The equation of state of the Kondo lattice model on the chain

Spin-½ electrons move on an infinite one-dimensional lattice. Each site i also has a localized spin ½, labelled i′. The bonds are j–(j+1). Each site has two bonds.

  H = −Σ_bonds t T_ij + Σ_sites J_K S_i·S_i′,

with T_ij = Σ_σ (c†_iσ c_jσ + h.c.), n_i = n_i↑ + n_i↓ and S_i the spin at i. Here t = 1 and J_K = −2. Let e(n) be the ground-state energy per site at n electrons per site. What do bounds on it prove about the chemical potential, the charge gap at n = 1 and phase separation?

Bounds are rounded outwards (lower ones down, upper ones up), and the lines' intercepts down; a tiny safety margin can shift even round values. Percentages come from the printed numbers.

Lower bounds come from Anderson's argument. In a symmetry-averaged state equivalent terms have equal means, so one cell of H − μ Σ n_i has the same mean as any cluster operator h with the same total coefficient for each type of term. That mean is at least the lowest level of h over all particle numbers. The coefficients are optimized on the sites 0 1 2, and then on 0 1 2 3 4, there with T_ij and S_i·S_j allowed on further pairs, in 2 s a point. Upper bounds are from matrix-product states of bond dimension up to 56. The gap between the two is given relative to the energy that the upper bound gains over uncorrelated sites, filled at random so as to minimize just the on-site terms.

At n = 1, with sites numbered from 1 as listed, the coefficients on three sites round to
  h = −(T_12 + T_23)/2 − 2 S_2·S_2′.
With 0, 1, 2, … electrons the lowest levels are about 0.00, −1.00, −1.568, −1.568, −1.568, −1.00, 0.00. The proved minimum gives e ≥ −1.5678 ≥ −1.568.

The table's other lower bounds, including all those on 5 sites, come from separate certificates that are not shown. Unless stated otherwise, what follows uses the better lower bound in each row. Each certificate holds at every density, as a line of slope μ below e(n).
n | lower bound, 3 sites | lower bound, 5 sites | upper bound | uncorrelated sites | gap | the better bound's line
1/4 | −0.626 | −0.601 | −0.575 | −0.125 | 5.8% | −0.102 − 1.998n
1/3 | −0.834 | −0.767 | −0.735 | −0.167 | 5.6% | −0.107 − 1.982n
1/2 | −1.138 | −1.057 | −1.015 | −0.250 | 5.5% | −0.303 − 1.509n
2/3 | −1.438 | −1.278 | −1.224 | −0.333 | 6.1% | −0.499 − 1.169n
3/4 | −1.493 | −1.370 | −1.304 | −0.375 | 7.1% | −0.603 − 1.023n
1 | −1.568 | −1.481 | −1.431 | −0.500 | 5.4% | −1.481
5/4 | −1.493 | −1.370 | −1.304 | −0.375 | 7.1% | −2.649 + 1.023n
Exactly, e(0) = 0 and e(2) = 0.

Since e is convex, its slopes on either side of n lie between those of any chords to a lower and a higher density. The best chords give:
  n = 1/4: μ ≥ (−0.601 − 0)/0.25 ≥ −2.41 and μ ≤ (−1.015 + 0.601)/0.25 ≤ −1.65
  n = 1/3: μ ≥ (−0.767 − 0)/(1/3) ≥ −2.31 and μ ≤ (−1.015 + 0.767)/(1/6) ≤ −1.48
  n = 1/2: μ ≥ (−1.057 + 0.575)/0.25 ≥ −1.93 and μ ≤ (−1.224 + 1.057)/(1/6) ≤ −1.00
  n = 2/3: μ ≥ (−1.278 + 1.015)/(1/6) ≥ −1.58 and μ ≤ (−1.431 + 1.278)/(1/3) ≤ −0.45
  n = 3/4: μ ≥ (−1.370 + 1.015)/0.25 ≥ −1.42 and μ ≤ (−1.431 + 1.370)/0.25 ≤ −0.24
  n = 1: μ ≥ (−1.481 + 1.304)/0.25 ≥ −0.71 and μ ≤ (−1.304 + 1.481)/0.25 ≤ 0.71
  n = 5/4: μ ≥ (−1.370 + 1.431)/0.25 ≥ 0.24 and μ ≤ (0 + 1.370)/0.75 ≤ 1.83
The charge gap at n = 1, the jump of the slope, is at most 0.71 + 0.71 = 1.42. Chords cannot show that it is positive.

If two densities coexist, e is linear between them. That rules out these pairs, and any that enclose them:
  0 and 1/2: mixed with weights 1/2 and 1/2, they have energy at least −0.529, but e(1/4) ≤ −0.575;
  1/4 and 2/3: mixed with weights 2/5 and 3/5, they have energy at least −1.008, but e(1/2) ≤ −1.015;
  1/3 and 3/4: mixed with weights 3/5 and 2/5, they have energy at least −1.009, but e(1/2) ≤ −1.015;
  1/2 and 1: mixed with weights 1/2 and 1/2, they have energy at least −1.269, but e(3/4) ≤ −1.304;
  3/4 and 5/4: mixed with weights 1/2 and 1/2, they have energy at least −1.370, but e(1) ≤ −1.431;
  1 and 2: mixed with weights 3/4 and 1/4, they have energy at least −1.111, but e(5/4) ≤ −1.304.

At a given μ the density minimizes e − μn. A line a + sn and a trial value Φ of e − μn then require a + (s − μ)n ≤ Φ.
  At μ = −1.4 the state with n = 1/2 reaches −0.315, so n ≥ (−0.315 + 0.107)/(−1.982 + 1.4) ≥ 0.35 and n ≤ (−0.315 + 0.603)/(−1.023 + 1.4) ≤ 0.77.
  At μ = −0.8 the state with n = 3/4 reaches −0.704, so n ≥ (−0.704 + 0.303)/(−1.509 + 0.8) ≥ 0.56 and n ≤ (−0.704 + 1.481)/(0 + 0.8) ≤ 0.98.
  At μ = −0.2 the state with n = 1 reaches −1.231, so n ≥ (−1.231 + 0.603)/(−1.023 + 0.2) ≥ 0.76 and n ≤ (−1.231 + 2.649)/(1.023 + 0.2) ≤ 1.16.
  At μ = 0.4 the state with n = 1 reaches −1.831, so n ≥ (−1.831 + 1.481)/(0 − 0.4) ≥ 0.87 and n ≤ (−1.831 + 2.649)/(1.023 − 0.4) ≤ 1.32.